Cutting a C₂₁H₁₅ radical with four hexagons into fragments: lower bounds in the extended Hubbard model

The molecule is C₂₁H₁₅, with the SMILES [CH2]C1=C2C=CC=C3C(=CC4=CC=CC=C4)C=CC(=C23)C=C1. Its 21 carbons, numbered in that order, have one π orbital each, and the 24 bonds are 1–2–…–15, 16–17–18–19, 20–21, 2–21, 3–19, 7–19, 8–16, 10–15 and 18–20. The Hamiltonian is H = −t Σ hᵢⱼ + U Σ nᵢ↑nᵢ↓ + V Σ (nᵢ − 1)(nⱼ − 1), where hᵢⱼ = Σσ (c†ᵢσ cⱼσ + h.c.) hops along a bond. Here t = 1, U = 3 and V = 0.5 on the bonds, so energies are in units of t.

We bound E₀, the lowest energy of this finite lattice model with 21 π electrons, using interacting pieces of at most six atoms.

Bounds are rounded outwards (lower ones down, upper ones up). Gaps and percentages come from the printed numbers.

From above, the best determinant found gives −15.672 and a matrix-product state of bond dimension 300 gives E₀ ≤ −17.447, with a hopping energy of −26.1. For a lower bound, put xᵢ = nᵢ − 1 and qᵢ = xᵢ²/2. Since Σxᵢ = 0, the on-site terms equal 3Σqᵢ. If H is cut into pieces, E₀ is at least the sum of their lowest eigenvalues, each taken over all electron numbers N and spins S (Anderson's bound).

Start with the bonds. Each term is shared equally among those of the 24 pieces that contain it. Like pieces share a row.

piece | how many | N, S | energy ≥
−h₁₂ + 3q₁ + q₂ + (1/2)x₁x₂ | 1 | 2, 0 | −1.3861
−h₂₃ + q₂ + q₃ + (1/2)x₂x₃ | 5 | 2, 0 | −1.7656
−h₂,₂₁ + q₂ + (3/2)q₂₁ + (1/2)x₂x₂₁ | 10 | 2, 0 | −1.6599
−h₄₅ + (3/2)(q₄ + q₅) + (1/2)x₄x₅ | 8 | 2, 0 | −1.5616

So E₀ ≥ −1.3861 − 5×1.7656 − 10×1.6599 − 8×1.5616 = −39.3059. The pieces' ground states disagree: ⟨q₂⟩ is 0.162 in {1, 2} but 0.219 in {2, 3} (the symmetry-averaged trial state has 0.170). Moving a little of a term to the piece where it contributes the higher energy raises the sum.

The next table tunes the shares, then adds a free-electron piece that spans the whole graph (its minimum is −Σ|one-electron levels|), and then lets overlapping pieces trade terms Sᵢ·Sⱼ, xᵢxⱼ and longer hops that cancel in the sum. A piece that lies inside a larger one is dropped. A linking piece is a bond that those rings miss, with its neighbours if that makes at most six.

pieces | how many | atoms in each | equal | tuned | free piece | trades | gap/hopping energy | seconds
bonds | 24 | 2 | −39.31 | −39.24 | −26.14 | −26.14 | 33% | 4.5
stars (an atom and its neighbours) | 20 | 3–4 | −23.18 | −20.54 | −20.53 | −20.42 | 11% | 7.5
connected triples | 34 | 3 | −25.76 | −23.64 | −22.01 | −21.94 | 17% | 16
hexagons with linking pieces | 7 | 4–6 | −21.53 | −20.15 | −19.79 | −19.48 | 7.8% | 24
connected sets of four | 55 | 4 | −25.81 | −20.20 | −20.19 | −19.41 | 7.5% | 75
bonds with all their neighbours | 23 | 4–6 | −23.02 | −19.84 | −19.83 | −18.80 | 5.2% | 72

For the bonds with all their neighbours, the three steps remove 57%, 0.2% and 18% of the equal shares' gap. The connected sets of four end above the hexagons with linking pieces, although the latter have up to six atoms.

Here is a whole certificate on the hexagons with linking pieces, with the shares from the column “free piece” rounded. A piece's slack is its mean in the trial state less its bound.

piece | copies | N, S | energy ≥ | slack
−h₁₂ − 0.7(h₂₃ + h₂,₂₁) + 3q₁ + 3.2q₂ + 0.4q₃ − 0.1q₂₁ + 0.5x₁x₂ + 0.6x₂x₃ + 0.2x₂x₂₁ | 1 | 4, 1 | −1.894 | 0.205
−0.3h₂,₂₁ − 0.2h₁₈,₁₉ − 0.7h₁₈,₂₀ − h₂₀,₂₁ − 0.2q₂ + 0.1q₃ + 1.5q₁₈ + 0.7q₁₉ + 3q₂₀ + 3.1q₂₁ − 0.1x₂x₃ + 0.3(x₂x₂₁ + x₃x₁₉) + 0.2x₁₈x₁₉ + 0.5(x₁₈x₂₀ + x₂₀x₂₁) | 1 | 4, 0 or 8, 0 | −1.754 | 0.371
−0.7(h₃₄ + h₆₇) − 0.4(h₃,₁₉ + h₇,₁₉) − (h₄₅ + h₅₆) + 2.5(q₃ + q₇) + 3(q₄ + q₅ + q₆) + 1.6q₁₉ + 0.5(x₃x₄ + x₄x₅ + x₅x₆ + x₆x₇) + 0.2x₃x₁₉ + 0.3x₇x₁₉ | 1 | 6, 0 | −3.016 | 0.495
−0.7h₇₈ − 0.9h₈₉ − 0.6h₈,₁₆ − 0.1h₉,₁₀ + 0.4q₇ + 3.1q₈ + 1.5q₉ − 0.1q₁₀ + 0.2q₁₆ + 0.5x₇x₈ + 0.2(x₈x₉ + x₉x₁₀) + 0.3x₈x₁₆ | 1 | 5, 1/2 | −1.858 | 0.301
−0.3h₈,₁₆ − h₁₆,₁₇ − 0.7h₁₇,₁₈ − 0.2h₁₈,₁₉ + 0.1q₇ − 0.1q₈ + 2.8q₁₆ + 3q₁₇ + 1.5q₁₈ + 0.7q₁₉ + 0.2(x₇x₁₉ + x₈x₁₆) + 0.5(x₁₆x₁₇ + x₁₇x₁₈) + 0.3x₁₈x₁₉ | 1 | 6, 0 or 6, 1 | −1.714 | 0.294
−0.9h₉,₁₀ − 0.8(h₁₀,₁₁ + h₁₀,₁₅) + 1.5q₉ + 3.6q₁₀ + 0.1(q₁₁ + q₁₅) + 0.3(x₈x₉ + x₉x₁₀ + x₁₀x₁₁ + x₁₀x₁₅) | 1 | 4, 1 or 6, 1 | −2.046 | 0.283
−0.2(h₁₀,₁₁ + h₁₀,₁₅) − (h₁₁,₁₂ + h₁₂,₁₃ + h₁₃,₁₄ + h₁₄,₁₅) − 0.5q₁₀ + 2.9(q₁₁ + q₁₅) + 3(q₁₂ + q₁₃ + q₁₄) + 0.2(x₁₀x₁₁ + x₁₀x₁₅) + 0.5(x₁₁x₁₂ + x₁₂x₁₃ + x₁₃x₁₄ + x₁₄x₁₅) | 1 | 5, 1/2 or 7, 1/2 | −3.505 | 0.134
−0.3(h₂₃ + h₃₄ + h₆₇ + h₇₈ + h₁₇,₁₈ + h₁₈,₂₀) − 0.6(h₃,₁₉ + h₇,₁₉ + h₁₈,₁₉) − 0.1(h₈₉ + h₈,₁₆) | 1 | free | −4.182 | 0.438

So E₀ ≥ −1.894 − 1.754 − 3.016 − 1.858 − 1.714 − 2.046 − 3.505 − 4.182 = −19.969. The slacks add up to 2.521, which is this certificate's gap up to rounding, and 20% of that lies in the piece on {3, 4, 5, 6, 7, 19}. The best entry in the table of all the cuts gives −18.80 ≤ E₀ ≤ −17.447.